An off-centre donor in a parabolic well

The confinement has ω_z = 0.1. In effective atomic units and without spin, H = ½p² + 0.005(z − 0.5)² − 1/r. Enclose E, the second level with L_z = m = 2, in the 3D continuum.

Bounds, including intermediate ones, are rounded outwards (lower ones down, upper ones up). Gaps and percentages come from the printed numbers.

Expanded, H = H₀ − 1/r with H₀ = ½p² + 0.005z² − 0.005z + 0.00125. Its spectrum in the sector starts at E₀ = 0.5·0.1 = 0.05.

Dropping the harmonic terms leaves the Coulomb level n = 4, so E ≥ −1/32. Giving 0.385p² to the attraction puts its level n = 4 at −0.03125/0.77. Then H₀ − 0.385p² starts at 0.05·√0.23 ≥ 0.02397. Together, E ≥ −0.01662.

To prove E ≥ ε, show that H − ε has at most one negative eigenvalue. For a share t of the kinetic energy, write H − ε = [t(p² + λ²)/2 − 1/r] + W. The bracket is diagonal in the Sturmians, which are Coulomb functions with the common exponent λ and ⟨1/r⟩ = 1. Its entries are tλn − 1, with n = radial nodes + ℓ + 1, so only the first few are negative. If W ≥ 0, then W ≥ WP(PWP)⁻¹PW for any projector P (Aronszajn), and with P on a few Sturmians that leaves a finite matrix.

Now P takes all Sturmians with n ≤ N. The upper bound is Rayleigh–Ritz's in the same shells, with its own λ, and both are checked in interval arithmetic.
N | functions | λ | t | lower | upper | gap/binding | seconds, given λ
4 | 3 | 0.3 | 0.79 | −0.013 | 0.103 | 3.1 | 0.01
5 | 6 | 0.4 | 0.51 | −0.006 | 0.056 | 1.6 | 0.01
7 | 15 | 0.5 | 0.32 | 0.001 | 0.030 | 0.77 | 0.02
9 | 28 | 0.5 | 0.293 | 0.0051 | 0.0207 | 0.41 | 0.02
12 | 55 | 0.4 | 0.39 | 0.0078 | 0.0162 | 0.22 | 0.02
16 | 105 | 0.6 | 0.19 | 0.0099 | 0.01329 | 0.090 | 0.04
22 | 210 | 0.6 | 0.184 | 0.01187 | 0.012493 | 0.017 | 0.2
30 | 406 | 0.8 | 0.108 | 0.012367 | 0.0124060 | 0.0010 | 0.7
38 | 666 | 1 | 0.071 | 0.0123998 | 0.0124023 | 6.6e-5 | 1
The binding energy obeys 0.0375977 ≤ E₀ − E ≤ 0.0376002, and relative gaps use its lower end. The earlier lower bounds fall short of the best upper one by 116% (free atom) and 77% (shared kinetic energy).

Keeping only the lowest angular momenta, at N = 22 and the same λ, with t searched afresh:
max ℓ | its weight in ψ at N = 38 (uncertified) | lower | upper
2 | 0.5773 | −0.035 | 0.089
3 | 0.0027 | −0.013 | 0.087
4 | 0.2163 | −0.013 | 0.046
5 | 0.0029 | −0.001 | 0.045
6 | 0.1092 | 0.0024 | 0.029

The best Ritz function's moments (uncertified) are ⟨1/r⟩ ≈ 0.0718, ⟨x² + y²⟩ ≈ 368, ⟨z²⟩ ≈ 5.06 and ⟨z⟩ ≈ 0.469.

Other levels, bounded the same way:
sector | level | lower | upper | level − E ≥ | ≤
m = 0 | 1 | −0.493953 | −0.493950 | −0.506356 | −0.506349
m = 1 | 1 | −0.103597 | −0.103586 | −0.116000 | −0.115985
m = 2 | 1 | −0.020740 | −0.020739 | −0.033143 | −0.033138

Varying the offset, which leaves E₀ the same:
offset | binding at least | at most
0.05 | 0.037670 | 0.037707
0.3 | 0.037643 | 0.037682
0.5 | 0.037597 | 0.037601
0.65 | 0.037541 | 0.037581